A quantum dot of six unit cubes in two layers

Layer 1:
· A ·
B C ·

Layer 2:
· · ·
D E F

Layers are stacked along z, with x to the right and y up the page. Bound the lowest eigenvalue λ of the continuum −∇² in the union of A to F, with ψ = 0 on its surface. Which shared faces matter most to the lower bound?

Bounds are rounded outwards (lower ones down, upper ones up). Gaps and losses come from the printed bounds.

Enlarging the dot lowers λ, so the enclosing 3×2×2 box gives λ ≥ π²(1/9 + 1/4 + 1/4) ≥ 6.031. The ball of the same volume 6, with a radius just under 1.1273, lies lower too (Faber–Krahn), so λ ≥ π²/1.1273² ≥ 7.766. Along a wall-to-wall chord of length ℓ, the kinetic energy is at least π²/ℓ² per unit probability. Summed over the axis-parallel chords through a point, 1/ℓ² is 1/4 + 1/4 + 1/4 = 3/4 in C; 1/9 + 1/4 + 1 = 49/36 in D and E; 1/4 + 1/4 + 1 = 3/2 in B; 1/9 + 1 + 1 = 19/9 in F; 1/4 + 1 + 1 = 9/4 in A. So λ ≥ 3π²/4 ≥ 7.402.

A plane section, which costs at least its own lowest level (certified separately), can replace two of the chords. Each cube then pays for its section and for the chord normal to it.

normal | sections and their lower bounds | a cheapest cube | λ ≥
x | ACE 9.58; BD 12.33; F 19.73 | E: 9.58 + π²/9 | 10.67
y | BCDEF 4.69; A 19.73 | C: 4.69 + π²/4 | 7.15
z | ABC 9.58; DEF 10.96 | B: 9.58 + π²/4 | 12.04

The inscribed 2×1×2 box BCDE gives λ ≤ 3π²/2 ≤ 14.81. A better trial state mixes the normalized ground states of three boxes, each extended by zero: u₁ on BCDE (2×1×2, level 14.81), u₂ on DEF (3×1×1, level 20.84) and u₃ on AC (1×2×1, level 22.21). Where they overlap, (∫uᵢuⱼ, ∫∇uᵢ·∇uⱼ) is (0.486, 6.54) for u₁u₂; (0.216, 1.61) for u₁u₃. These are rounded to the safe side, and ψ = 10u₁ + u₂ + 2u₃ has ∫ψ² ≥ 123.36 and ∫|∇ψ|² ≤ 1785.88, so λ ≤ 14.48.

Hersch's method gives each shared face its own number p, and adds p∫ψ² over that face to the energy on one side and −p∫ψ² on the other, which changes nothing in total. Each cube then separates into intervals with these Robin coefficients at their ends (∞ at walls), and λ is at least the lowest cube's level. The table gives each interval's two coefficients and its ground state, with rounded constants and coordinates measured within the cube, and adds up the exact levels, each rounded down.

cube | x ends: ground state | y | z | level ≥
A | (∞, ∞): sin(πx) | (−2.6, ∞): sinh(2.57(1−y)) | (∞, ∞): sin(πz) | 9.86 − 6.61 + 9.86 = 13.11
B | (∞, −0.9): sin(0.542x) | (∞, ∞): sin(πy) | (∞, 0.3): sin(1.74z) | 0.29 + 9.86 + 3.03 = 13.18
C | (0.9, ∞): sin(1.99(1−x)) | (∞, 2.6): sin(2.40y) | (∞, 0.5): sin(1.84z) | 3.97 + 5.74 + 3.37 = 13.08
D | (∞, −0.4): sin(1.26x) | (∞, ∞): sin(πy) | (−0.3, ∞): sin(1.35(1−z)) | 1.59 + 9.86 + 1.82 = 13.27
E | (0.4, 2.6): sin(1.37(1−x) + 0.48) | (∞, ∞): sin(πy) | (−0.5, ∞): sin(1.17(1−z)) | 1.87 + 9.86 + 1.35 = 13.08
F | (−2.6, ∞): sinh(2.57(1−x)) | (∞, ∞): sin(πy) | (∞, ∞): sin(πz) | −6.61 + 9.86 + 9.86 = 13.11

Hence λ ≥ 13.08, set by C and E, which beats the planes' 12.04. Subdividing tightens this. Each row below uses the optimal p on its grid for the lower bound, and Rayleigh–Ritz with piecewise triquadratic functions for the upper one. Graded parts grow as 1:3:5 from both ends.

parts per side | numbers p | functions | lower | upper | gap/upper | time
1 | 6 | 13 | 13.14 | 14.20 | 7.5% | 10 ms
2 equal | 96 | 219 | 13.37 | 14.00 | 4.5% | 40 ms
4 equal | 960 | 2359 | 13.61 | 13.89 | 2.0% | 0.2 s
4 graded | 960 | 2359 | 13.69 | 13.88 | 1.4% | 0.2 s
6 graded | 3456 | 8723 | 13.768 | 13.860 | 0.66% | 1.2 s

The undivided cubes give 13.14 with optimal p. Here one face at a time is held at p = 0, a plain Neumann cut, and the others are re-optimized.

face | size of its best p | λ ≥ | loss
A–C | 2.60 | 11.61 | 1.53
B–C | 0.95 | 12.52 | 0.62
E–F | 2.60 | 12.68 | 0.46
C–E | 0.49 | 12.85 | 0.29
D–E | 0.41 | 13.08 | 0.06
B–D | 0.36 | 13.09 | 0.05